A donor in a square quantum well in a strong magnetic field

A unit charge sits at the origin, and the electron is kept to 0 < z < 2 by hard walls, with no image forces. In effective atomic units the nonrelativistic electron has H = ½(p + A)² − 500 − 1/r, with A = 500(−y, x, 0), so B = 1000, and the lowest Landau level is at 0. In the 3D continuum, enclose E, the lowest level with L_z = −3.

Bounds, including those on constants and percentages, are rounded outwards (lower ones down, upper ones up), as are the least and greatest depths. Gaps and percentages come from the printed numbers.

Since 1/r ≤ 1/z, one-dimensional hydrogen gives E ≥ −1/2. Binding is measured from the empty well's lowest level, (1/8)π² ≈ 1.233701.

The Landau level n costs 1000n. Let Vₙ(z) be the attraction's element between levels 0 and n. A unit charge at the origin has V₀ = √500·[(15 − 18ζ² + 12ζ⁴ − 8ζ⁶)g + 30ζ − 16ζ³ + 8ζ⁵]/48, with ζ = √500·|z| and g = √π exp(ζ²) erfc ζ. That peaks at (5/16)√(500π) ≤ 12.39, where (Vₙ/V₀)² = 1/16, 9/640 and 5/1024 for n = 1, 2, 3, and falls as 1/|z| − 0.004/|z|³. On n ≥ 1, a computed matrix norm gives 1/r ≤ 0.43n√B, so the attraction and E use at most 0.43/√1000 + 1.2338/1000 ≤ 0.015 of those levels' cost. Completing the square on them puts E between the lowest levels of the 1D wells V₀ and
  W = V₀ + Y/0.985,  Y = Σ Vₙχₙ over all n ≥ 1.
Freezing z gives χₙ = Vₙ/(1000n), and Schur's test allows the smoothed χₙ = (1000n + ½p_z²)⁻¹Vₙ, taken on the whole line. The table's Y is summed from unrounded Vₙ.
z | axial attraction | V₀ | V₁ | V₂ | frozen Y | smoothed Y
0 | ∞ | 12.4 | 3.10 | 1.5 | 0.011 | 0.0095
0.0225 | 44.4 | 11.8 | 2.70 | 1.2 | 0.0082 | 0.0074
0.045 | 22.2 | 10.6 | 1.97 | 0.71 | 0.0042 | 0.0042
0.09 | 11.1 | 8.05 | 0.913 | 0.21 | 8.6e-4 | 9.7e-4
0.18 | 5.56 | 4.99 | 0.234 | 0.024 | 5.5e-5 | 6.2e-5
0.45 | 2.22 | 2.18 | 0.0204 | 4.5e-4 | 4.2e-7 | 4.3e-7
1.8 | 0.556 | 0.555 | 3.41e-4 | 5.0e-7 | 1.2e-10 | 1.2e-10

The nodes of u″ = −q²u, q² = 2(depth + ε), count the levels below ε. Take ε = −0.23 with the frozen W's greatest depth in each step, and ε = 0.05 with V₀'s least. Start from u(0) = 0, and carry q and u′/u unrounded.
z | greatest | q | final u′/u | least | q | final u′/u
0 to 0.12 | 12.4 | 4.93 | 7.34 | 6.74 | 3.69 | 7.78
0.12 to 0.18 | 6.77 | 3.62 | 4.52 | 4.98 | 3.17 | 4.87
0.18 to 0.25 | 5 | 3.09 | 2.91 | 3.76 | 2.76 | 3.22
0.25 to 0.31 | 3.78 | 2.66 | 2.11 | 3.1 | 2.51 | 2.38
0.31 to 0.38 | 3.11 | 2.40 | 1.48 | 2.56 | 2.28 | 1.72
0.38 to 0.44 | 2.57 | 2.16 | 1.10 | 2.22 | 2.13 | 1.31
0.44 to 0.51 | 2.24 | 2.00 | 0.757 | 1.93 | 1.99 | 0.943
0.51 to 0.59 | 1.94 | 1.85 | 0.453 | 1.67 | 1.85 | 0.619
0.59 to 0.68 | 1.68 | 1.70 | 0.183 | 1.45 | 1.73 | 0.328
0.68 to 0.78 | 1.47 | 1.57 | −0.0660 | 1.27 | 1.62 | 0.0599
0.78 to 0.9 | 1.28 | 1.45 | −0.323 | 1.1 | 1.52 | −0.218
0.9 to 1.02 | 1.11 | 1.33 | −0.558 | 0.975 | 1.43 | −0.479
1.02 to 1.2 | 0.979 | 1.22 | −0.927 | 0.83 | 1.33 | −0.879
1.2 to 1.4 | 0.834 | 1.10 | −1.44 | 0.711 | 1.23 | −1.45
1.4 to 2 | 0.714 | 0.984 | −129 | 0.499 | 1.05 | 366 (after a node)
With 0 and 1 nodes, −0.23 ≤ E ≤ 0.05.

With fine steps, and χ₁ to χ_N smoothed and used in the trial f(z)(|0⟩ + Σχₙ|n⟩):
N | lower | upper | gap/binding | seconds
0 | −0.07443 | −0.07430 | 0.0099% | 0.1
1 | −0.07443 | −0.07431 | 0.0092% | 0.1
3 | −0.07443 | −0.07431 | 0.0092% | 0.1
Relative gaps use the electron's binding energy at the best upper bound, 1.308011. The adiabatic approximation, which keeps V₀ alone, has its level between −0.07442 and −0.07430. So the fine steps account for a gap of at most 0.0092%, and that approximation misses at most 0.0100% of the binding. The binding energy is overstated 1.33 times by 1/r ≤ 1/z.

The adiabatic state has ⟨V₀⟩ ≈ 1.44, ⟨z⟩ ≈ 0.87 and √⟨z²⟩ ≈ 0.948 (uncertified), and rms distance from the axis √(8/1000) ≈ 0.0894.

Varying the lower wall's z at fixed width:
lower wall's z | lower | upper
0 | −0.07443 | −0.07431
−0.25 | −1.72918 | −1.72894
−0.5 | −3.50768 | −3.50737
−0.75 | −4.07151 | −4.07120
−1 | −4.18672 | −4.18641